Heat-bath dynamics of sequences of 4 letters with forbidden neighbours

Each site of an infinite chain holds one of a, b, c, d. There may be no string bb, bd, cb, cc, da or dd. All allowed configurations have equal weight. At rate 1 each site is redrawn given all the others. Bound the generator's gap Δ in equilibrium.

All bounds are rounded outwards (lower ones down, upper ones up). The percentage width comes from the printed bounds, as does the percentage after “at least”, which is rounded down.

Minus the generator is H = Σhᵢ, with projectors hᵢ = 1 − (conditional average over site i). In each context, with a dot for that site, the odds of a:b:c:d are
1:1:1:0 in a·a
1:0:0:1 in a·b c·b c·c
1:1:0:1 in a·c
1:0:1:0 in a·d b·a b·d
0:1:1:0 in d·a
Elsewhere its value is forced.
The moves connect all fillings of 3 or more sites, so only constants are invariant.

H² is H plus anticommutators, and only nearby ones can be negative. They obey {hᵢ,hⱼ} ≥ −c(hᵢ + hⱼ), with c the largest canonical correlation below 1 between the two sites, given the rest. The leading cases, one for each nonzero value:
context | joint weights | c²
a··a | [[1,1,1,0], [1,0,1,0], [1,0,0,0], [0,1,1,0]] | 36x² − 17x + 1 = 0, x = (17 + √145)/72
a··b | [[1,0,0,1], [1,0,0,0], [1,0,0,1], [0,0,0,0]] | 1/6
a··c | [[1,1,0,1], [1,0,0,0], [1,0,0,1], [0,1,0,0]] | 36x² − 25x + 3 = 0, x = (25 + √193)/72
a··d | [[1,0,1,0], [1,0,1,0], [1,0,0,0], [0,0,1,0]] | 1/3
b··d | [[1,0,1,0], [0,0,0,0], [1,0,0,0], [0,0,0,0]] | 1²/(2·1·2·1) = 1/4
So c ≤ 0.735: H² ≥ (1 − 2c)H has coefficient −0.47 and fails.

The transfer matrix on a, b, c, d is [[1,1,1,1], [1,0,1,0], [1,0,0,1], [0,1,1,0]]. From x(x³ − x² − 3x − 3) = 0 its top eigenvalue is 2.599, with left vector (1, 0.6704, 0.9283, 0.7420) and right (1, 0.5987, 0.5558, 0.4442). Unrounded, these give P(aa) = 0.1713, P(ab) = 0.1025, P(ac) = 0.0952, P(ad) = 0.0761, P(ba) = 0.1148, P(bc) = 0.0638, P(ca) = 0.1590, P(cd) = 0.0706, P(db) = 0.0761, P(dc) = 0.0706.

Upper bounds. A test function Σₓe^(ikx)uₓ gives Δ ≤ f/S, its Dirichlet form over its variance, per site. Below, [w] is 1 where the string w occurs and 0 elsewhere. For u = [c] − [d] at k = π, f sums probability × rate × |change|² over one direction of each move that contributes: a(c→a)a 0.0659 × 1/3 × 1; a(c→a)d 0.0293 × 1/2 × 1; a(c→b)a 0.0659 × 1/3 × 1; a(d→a)b 0.0395 × 1/2 × 1; a(d→a)c 0.0366 × 1/3 × 1; a(d→b)c 0.0366 × 1/3 × 1; b(c→a) 0.0638 × 1/2 × 1; c(d→a) 0.0706 × 1/2 × 1; d(c→b)a 0.0489 × 1/2 × 1. S is the Fourier sum of the covariances at all distances, and both come from unrounded values. The best few distinct bounds from each length of string, with k the best multiple of π/2 or π/3 for each u:
u | mean | covariance at distance 0, 1, … | k | S | f | Δ ≤
[c] | 0.230 | 0.177, −0.0527, 0.0153 | π | 0.3049 | 0.1149 | 0.377
[a] − [c] | 0.215 | 0.628, −0.129, 0.0482 | π | 0.981 | 0.422 | 0.431
[b] − [d] | 0.0319 | 0.324, −0.0771, 0.00790 | π | 0.460 | 0.197 | 0.429
[c] − [d] | 0.0829 | 0.369, −0.148, 0.0285 | π | 0.6771 | 0.1944 | 0.288
[cd] | 0.0706 | 0.0656, −0.00499, 0.00547 | π | 0.0867 | 0.0598 | 0.690
[db] | 0.0761 | 0.0703, −0.00579, −0.00579 | 2π/3 | 0.08876 | 0.06249 | 0.705
Optimizing u on 2, 3, 4, 5 sites (6, 16, 42, 108 parameters, 0.05 s) gives Δ ≤ 0.189, 0.1786, 0.1776, 0.1774 at k = 13π/16.

Lower bounds. Let εₘ be the least nonzero level of m consecutive terms with the worst fixed boundary. Terms more than 1 apart commute, so their products are ≥ 0, and ‖h‖ ≤ 1. Squaring the block and adding its translates, as Knabe did, then gives Δ ≥ (mεₘ − 1)/(m − 1). Gosset and Mozgunov's weights j(m + 1 − j) on the terms give (28/27)(ε₆ − 3/28) at m = 6. A semidefinite program also finds a γ for which H² − γH splits into positive m-term pieces and positive distant products, so Δ ≥ γ.
m | largest matrix | εₘ ≥ | that boundary | Knabe | Gosset–Mozgunov | unknowns in the program | γ | seconds
2 | 8 | 0.2650 | a…c | none | none | 13 | fails (≈ −0.094) | 0.03
3 | 20 | 0.2040 | c…c | none | none | 131 | 0.137 | 0.08
4 | 53 | 0.1880 | d…c | none | none | 1013 | 0.1689 | 0.7
5 | 137 | 0.1866 | d…a | none | 0.0478 | 7196 | 0.1755 | 48
6 | 356 | 0.1860 | d…c | 0.0232 | 0.0817 | – | not run | 0.2

So 0.1755 ≤ Δ ≤ 0.1774, a width of 1.1% of the upper bound. The level ε₆ exceeds Δ by at least 4.8%.